The valence s population of B in GaB from density matrices under an energy cap

GaB has a bond of 2.51 Å, with z pointing from Ga to B. Ĥ is the Coulomb Hamiltonian of 6 electrons (30 more are frozen) in 8 orbitals: 8σ² 9σ² 10σ² of Hartree–Fock (RHF) in cc-pVTZ, and the 5 virtual combinations closest to the STO-3G space. Its rounded integrals define a finite-basis problem, not the continuum one. Energies are in mEh, with totals counted from E(RHF) = −1947.797 Eh. The Fock levels are 8σ −544 (59% on B), 9σ −397 (60% on Ga), 10σ −229 (55% on B), 4π 97 (85% on Ga), 5π 208 (85% on B) and 11σ 301 (55% on Ga). Percentages are uncertified weights of orbitals on atoms and, below, of vectors in excitations i → a of the RHF determinant (only the largest are listed).

ψ is the lowest of 328 ¹A₁ states (in C₂v), and A is the valence s population of B, the number of electrons in that atomic orbital. Operators are projected on these states. Atomic orbitals are the valence STO-3G functions, projected on the active orbitals and Löwdin-orthogonalized. Enclose ⟨A⟩ in ψ by semidefinite programs over the 352 elements of the one- and two-electron density matrices, given the electron number N, the spin S and an upper bound U on the energy. Bounds are rounded outwards. Widths are taken from the printed bounds; other table entries, intermediate steps and diagnostics use unrounded values.

The one-electron matrix of A has the rounded eigenvalues 0 (×7), 1. Filling the unrounded ones from either end with 3 pairs gives A₋ = 0 ≤ A ≤ A₊ = 2. Shell by shell, RHF gives 2×0.5618 (8σ) + 2×0.3359 (9σ) + 2×0.0404 (10σ) ≈ 1.876. Every state has ⟨O†O⟩ ≥ 0 for O ~ aa (D), a†a† (Q) and a†a (G), and ⟨O†O + OO†⟩ ≥ 0 for aaa (T1) and a†aa (T2). For O ~ a†a that keep its spin and spatial symmetry, the eigenstate ψ also obeys 8 Brillouin equations ⟨[Ĥ, O]⟩ = 0 (B) and, being the lowest, stability, ⟨[O†, [Ĥ, O]]⟩ ≥ 0 (St). So ⟨A⟩ lies between the extremes of A over all density matrices that pass these tests and have ⟨Ĥ⟩ ≤ U; no gap is needed. With U = −67.71, from full CI, verified dual solutions give these intervals, whose widths are in units of 0.0657, the distance from RHF's 1.8764 to the uncertified true 1.8107:
conditions | largest block | seconds | energy ≥ | ⟨A⟩ | width
D and occupations ≤ 2 | 16 | 0.19 | −1309 | [A₋, A₊] | 30
DQ | 16 | 0.23 | −877 | [A₋, 2.00] | 30
DQG | 24 | 0.59 | −83 | [1.57, 1.92] | 5.3
DQG + B | 24 | 0.58 | −83 | [1.60, 1.88] | 4.3
DQG + T1 + T2 | 160 | 21 | −68.14 | [1.782, 1.834] | 0.79
DQG + T1 + T2 + B | 160 | 21 | −68.14 | [1.788, 1.828] | 0.61

B removes 20% of the DQG width. It cannot raise the energy bound, since the relaxed set is closed under orbital rotations. T1 and T2 take the distance from that bound to U from 15.29 to 0.43, for which a square-root law predicts a width of 0.35×√(0.43/15.29) ≈ 0.059; it is 0.052. Keeping occupations between 0 and 2, DQG + B gives [1.28, 1.92] without D, [1.54, 1.90] without Q and [A₋, 1.97] without G.

On states of this N and S, with the squares O†O sorted by O's spin, the DQG certificates read, with rounded multipliers, A − 1.57 ⪰ 0.00803(U − Ĥ) + squares, whose mean in ψ includes 41% from singlet G, 23% from singlet D and 15% from singlet Q; and 1.92 − A ⪰ 0.00360(U − Ĥ) + squares, whose mean in ψ includes 36% from singlet G, 26% from triplet G and 19% from singlet Q. DQG's extreme one-electron density matrices (uncertified) differ most in:
element | of A | at the minimum | in ψ | at the maximum
10σ | 0.04 | 1.622 | 1.942 | 1.846
8σ–11σ | 0.186 | −0.063 | 0.001 | 0.107
9σ–11σ | 0.144 | −0.019 | 0.043 | 0.138
9σ | 0.336 | 1.774 | 1.913 | 1.917
The minimum has |⟨[Ĥ, O]⟩| = 91 for the rotation of 8σ into 11σ, and a violated doublet T2 condition, led by a†(10σ) a(8σ) a(11σ). The maximum has |⟨[Ĥ, O]⟩| = 130 for the rotation of 8σ into 11σ, and a violated doublet T2 condition, led by a†(9σ) a(11σ) a(8σ).

Looser caps give these intervals, beside the extremes over genuine states under the same cap:
cap U | all ¹A₁ states (uncertified) | DQG | DQG + B | DQG + B + St
none | – | [A₋, A₊] | [A₋, A₊] | [A₋, 1.98]
0 (RHF) | [1.36, 2.00] | [1.21, 2.00] | [1.27, 1.93] | [1.27, 1.93]
−63.4 (CISD) | [1.72, 1.88] | [1.54, 1.93] | [1.57, 1.89] | [1.57, 1.89]
−67.71 (full CI) | [1.8071, 1.8143] | [1.57, 1.92] | [1.60, 1.88] | [1.60, 1.88]

The RHF value, 1.8764, is first excluded by DQG + T1 + T2, and DQG + T1 + T2 + B proves that correlation in this space lowers ⟨A⟩ by 0.048 to 0.089.